Casimir bounds for spins 2 on a gyroelongated square bipyramid

All 10 sites have spin s = 2. H = Σ J Sᵢ·Sⱼ over 24 bonds:
J = 1 on the path 1–2–…–8, 1–4, 1–5, 1–6, 1–9, 2–6, 2–7, 2–9, 3–7, 3–8, 3–9, 4–8, 4–9, 5–8, 5–10, 6–10, 7–10, 8–10
Bound E₀, the lowest of its 9,765,625 energies, by splitting H into solvable pieces.

Bounds are rounded outwards (lower ones down, upper ones up). Gaps, the slack and its shares come from the printed numbers.

If H is a sum of pieces, E₀ is at least the sum of their lowest eigenvalues. S(A) sums the spins on the sites A, so S(A)² = Σ s(s+1) + 2Σ Sᵢ·Sⱼ. Two such spins of sizes a and b, coupled to c (written a ⊗ b → c), have S(A)·S(B) = [c(c+1) − a(a+1) − b(b+1)]/2. Images are under the 16 symmetries generated by (1 2)(3 4)(5 7), (1 4 3 2)(5 8 7 6) and (1 5 4 8 3 7 2 6)(9 10).

Minimizing each bond, E₀ ≥ −24×2×(2 + 1) = −144. That would need S₁·S(2,4,5,6,9) = −5×6 = −30, below its minimum −22.

A star is a site with some of its neighbours. A linear program shares the couplings among stars:
  0.5 S₁·S(2,4,5,6,9) ≥ −0.5×2×(10 + 1) = −11 [8 images]
  0.5 S₉·S(1,2,3,4) ≥ −0.5×2×(8 + 1) = −9; likewise S₁₀·S(5,6,7,8)
Pairs in several pieces get their full J: 2×0.5 = 1 on 1–2, 1–5, 1–9 (and pairs equivalent by symmetry). So E₀ ≥ −8×11 − 2×9 = −106. No weights do better: ⟨Sᵢ·Sⱼ⟩ = −4 on 1–2, 1–4, 2–3, 3–4, 5–6, 5–8, 6–7, 7–8; −4.75 on 1–5, 1–6, 2–6, 2–7, 3–7, 3–8, 4–5, 4–8; −4.5 on 1–9, 2–9, 3–9, 4–9, 5–10, 6–10, 7–10, 8–10 obeys all such inequalities at this energy. But it makes S(1,2,6)² = 18 + 2×(−4 − 2×4.75) = −9, below its minimum 0.

Adding triangles:
  0.25 S(1,2,6)² ≥ 0 [8 images]
  0.25 S(1,2,9)² ≥ 0 [8 images]
Pairs in several pieces get their full J: 2×0.5 = 1 on 1–2, 1–5, 1–9 (and pairs equivalent by symmetry). Subtract the squares' s(s+1) terms, 12×6 = 72. So E₀ ≥ −72. Bicliques such as S(1,3)·S(2,4,9) gain nothing.

S(A)², S(B)² and S(A)·S(B) commute, so mixed pieces are solvable too, bonded or not:
  0.3 S₁·S(2,4,5,6,9) + 0.06 S(2,4,5,6,9)² is least at 2 ⊗ 5 → 3: 0.3×(−12) + 0.06×30 = −1.8 [8 images]
  −0.12 S₁·S(3,7,8,10) + 0.04 S(3,7,8,10)² is least at 2 ⊗ 3 → 5: −0.12×6 + 0.04×12 = −0.24 [8 images]
  0.3 S₉·S(1,2,3,4) + 0.06 S(1,2,3,4)² is least at 2 ⊗ 5 → 3: 0.3×(−12) + 0.06×30 = −1.8 [2 images]
  −0.2 S₉·S(5,6,7,8) + 0.04 S(5,6,7,8)² is least at 2 ⊗ 5 → 7: −0.2×10 + 0.04×30 = −0.8 [2 images]
  −0.2 S₁·S₃ ≥ −0.2×2×2 = −0.8; likewise S₂·S₄, S₅·S₇ and S₆·S₈
Pairs in several pieces get their full J: 2×0.3 + 2×0.12 + 2×0.08 = 1 on 1–2, 1–5, 1–9; 3×0.12 + 0.08 − 2×0.12 − 0.2 = 0 on 1–3; 2×0.12 − 2×0.12 = 0 on 1–7; 2×0.12 + 0.08 − 0.12 − 0.2 = 0 on 1–10 (and pairs equivalent by symmetry). Subtract the squares' s(s+1) terms, 4.48×6 = 26.88. So E₀ ≥ −8×1.8 − 8×0.24 − 2×1.8 − 2×0.8 − 4×0.8 − 26.88 = −51.6.

Any state's mean energy bounds E₀ from above. A collinear state with 2, 4, 5, 7 down frustrates 1–6, 1–9, 2–7, 3–8, 3–9, 4–5, 6–10, 8–10 and gives −16×4 + 8×4 = −32. In a coupled state Sᵢ acts as gᵢS(A) (projection theorem), with g = 1 at first. Joining A to B adds the energy K times the product S(A)·S(B), where K = Σ J gᵢgⱼ over the bonds between them:
  Align S(1,3) to 4: g = 1/2.
  Align S(2,4) to 4: g = 1/2.
  Align S(5,7) to 4: g = 1/2.
  Align S(6,8) to 4: g = 1/2.
  S(1,3) with S(2,4), 4 ⊗ 4 → 4: product (20 − 20 − 20)/2 = −10, K = 4×1×(1/2)×(1/2) = 1, energy −10; g scales by 1/2 and 1/2.
  S(1,2,3,4) with S₉, 4 ⊗ 2 → 2: product (6 − 20 − 6)/2 = −10, K = 4×1×(1/4) = 1, energy −10; g scales by (20 − 10)/6 = 5/3 and −2/3.
  S(1,2,3,4,9) with S₁₀, 2 ⊗ 2 → 4: product (20 − 6 − 6)/2 = 4, K = 0, energy 0; g scales by 1/2 and 1/2.
  S(1,2,3,4,9,10) with S(6,8), 4 ⊗ 4 → 4: product (20 − 20 − 20)/2 = −10, K = 4×1×(5/24)×(1/2) + 2×1×(1/2)×(1/2) = 11/12, energy −55/6; g scales by 1/2 and 1/2.
  S(1,2,3,4,6,8,9,10) with S(5,7), 4 ⊗ 4 → 0: product (0 − 20 − 20)/2 = −20, K = 4×1×(5/48)×(1/2) + 6×1×(1/4)×(1/2) = 23/24, energy −115/6.
So E₀ ≤ −2×10 − 55/6 − 115/6 = −145/3, with S = 0.

method | certified E₀ | relative gap to −49.601
24 bonds | ≥ −144.000 | 190%
+ 230 stars | ≥ −106.000 | 114%
+ 16 triangles | ≥ −72.000 | 45%
+ 30 bicliques | ≥ −72.000 | 45%
24 pieces as above | ≥ −51.600 | 4.0%
SDP, ⟨O†O⟩ ≥ 0 for O linear in the spins (7 moments, <0.1 s) | ≥ −60.001 | 21%
SDP, O quadratic (99 moments, 0.1 s) | ≥ −50.439 | 1.7%
collinear | ≤ −32.000 | 35%
coupled | ≤ −48.333 | 2.6%
matrix-product state (80 multiplets kept, S = 0, 1 s) | ≤ −49.601 | 0

Uncertified ⟨Sᵢ·Sⱼ⟩, averaged over images, in the matrix-product state (coupled state in brackets): −2.44 (−2.50) on 1–2, −1.34 (−1.04) on 1–5, −2.42 (−2.50) on 1–9. The last split's slack, −49.601 + 51.6 = 1.999, divides among its pieces by how far their means in that state (from unrounded correlations) exceed their minima:
piece | mean | minimum | share with images
0.3 S₁·S(2,4,5,6,9) + 0.06 S(2,4,5,6,9)² | −1.691 | −1.8 | 44%
−0.12 S₁·S(3,7,8,10) + 0.04 S(3,7,8,10)² | −0.168 | −0.24 | 29%
−0.2 S₁·S₃ | −0.742 | −0.8 | 12%
−0.2 S₉·S(5,6,7,8) + 0.04 S(5,6,7,8)² | −0.695 | −0.8 | 11%
0.3 S₉·S(1,2,3,4) + 0.06 S(1,2,3,4)² | −1.745 | −1.8 | 6%
Rounding makes the shares total 102%.